Heat-bath dynamics of sequences of 4 letters with forbidden neighbours

Each site of an infinite chain holds one of a, b, c, d. There may be no string ad, bb, cc, cd, da, dc or dd. All allowed configurations have equal weight. At rate 1 each site is redrawn given all the others. Bound the generator's gap Δ in equilibrium.

All bounds are rounded outwards (lower ones down, upper ones up). The percentage width comes from the printed bounds, as does the percentage after “at least”, which is rounded down.

Minus the generator is H = Σhᵢ, with projectors hᵢ = 1 − (conditional average over site i). In each context, with a dot for that site, the odds of a:b:c:d are
1:1:1:0 in a·a
1:0:1:0 in a·b b·a
1:1:0:0 in a·c c·a c·c
1:0:1:1 in b·b
Elsewhere its value is forced.
The moves connect all fillings of 4 or more sites, so only constants are invariant.

H² is H plus anticommutators, and only nearby ones can be negative. They obey {hᵢ,hⱼ} ≥ −c(hᵢ + hⱼ), with c the largest canonical correlation below 1 between the two sites, given the rest. The leading cases, one for each nonzero value:
context | joint weights | c²
a··a | [[1,1,1,0], [1,0,1,0], [1,1,0,0], [0,0,0,0]] | (36x − 1)(4x − 1) = 0, x = 1/4
a··c | [[1,1,0,0], [1,0,0,0], [1,1,0,0], [0,0,0,0]] | 1/6
So c ≤ 1/2: H² ≥ (1 − 2c)H just fails.

The transfer matrix on a, b, c, d is [[1,1,1,0], [1,0,1,1], [1,1,0,0], [0,1,0,0]]. From x⁴ − x³ − 4x² + 1 = 0 its top eigenvalue is 2.523, with eigenvector (1, 0.8069, 0.7162, 0.3198). Unrounded, these give P(aa) = 0.175, P(ab) = 0.141, P(ac) = 0.125, P(ba) = 0.141, P(bc) = 0.101, P(bd) = 0.0451, P(ca) = 0.125, P(cb) = 0.101, P(db) = 0.0451, which add up to 1 before rounding.

Upper bounds. A test function Σₓe^(ikx)uₓ gives Δ ≤ f/S, its Dirichlet form over its variance, per site. Below, [w] is 1 where the string w occurs and 0 elsewhere. For u = [b] − [d] at k = π, f sums probability × rate × |change|² over one direction of each move that contributes: (d→a) 0.0451 × 1/3 × 1; (d→c) 0.0451 × 1/3 × 1; a(b→a)a 0.0693 × 1/3 × 1; a(b→a)c 0.0496 × 1/2 × 1; a(c→b)a 0.0693 × 1/3 × 1; c(b→a)a 0.0496 × 1/2 × 1; c(b→a)c 0.0355 × 1/2 × 1. S is the Fourier sum of the covariances at all distances, and both come from unrounded values. The best few distinct bounds from each length of string, with k the best multiple of π/2 or π/3 for each u:
u | mean | covariance at distance 0, 1, … | k | S | f | Δ ≤
[b] | 0.287 | 0.205, −0.0826, 0.0528 | π | 0.6110 | 0.1136 | 0.186
[a] − [b] | 0.154 | 0.705, −0.131, 0.0959 | π | 1.363 | 0.4943 | 0.363
[b] − [c] | 0.0610 | 0.510, −0.206, 0.123 | π | 1.48 | 0.292 | 0.198
[b] − [d] | 0.242 | 0.274, −0.149, 0.0838 | π | 0.961 | 0.144 | 0.150
[bc] | 0.101 | 0.0908, −0.0102, 0.00566 | π | 0.14112 | 0.10065 | 0.714
[bd] | 0.0451 | 0.0431, −0.00204, 0.00505 | π | 0.0673 | 0.0301 | 0.448
Optimizing u on 2, 3, 4, 5 sites (5, 14, 34, 88 parameters, 0.06 s) gives Δ ≤ 0.1348, 0.1324, 0.1320, 0.1319 at k = π.

Lower bounds. Let εₘ be the least nonzero level of m consecutive terms with the worst fixed boundary. Terms more than 1 apart commute, so their products are ≥ 0, and ‖h‖ ≤ 1. Squaring the block and adding its translates, as Knabe did, then gives Δ ≥ (mεₘ − 1)/(m − 1). Gosset and Mozgunov's weights j(m + 1 − j) on the terms give (28/27)(ε₆ − 3/28) at m = 6. A semidefinite program also finds a γ for which H² − γH splits into positive m-term pieces and positive distant products, so Δ ≥ γ.
m | largest matrix | εₘ ≥ | that boundary | Knabe | Gosset–Mozgunov | unknowns in the program | γ | seconds
2 | 7 | 1/2 | a…a | none | none | 11 | none | 0.03
3 | 18 | 0.3339 | a…a | 0.000850 | 0.0470 | 105 | 0.0878 | 0.1
4 | 45 | 0.2630 | a…a | 0.0173 | 3/40 | 758 | 0.114 | 0.5
5 | 114 | 0.2246 | a…a | 0.0307 | 0.0894 | 5065 | 0.1267 | 31
6 | 287 | 0.2003 | a…a | 0.0403 | 0.0966 | – | not run | 0.2

So 0.1267 ≤ Δ ≤ 0.1319, a width of 3.9% of the upper bound. The level ε₆ exceeds Δ by at least 51%.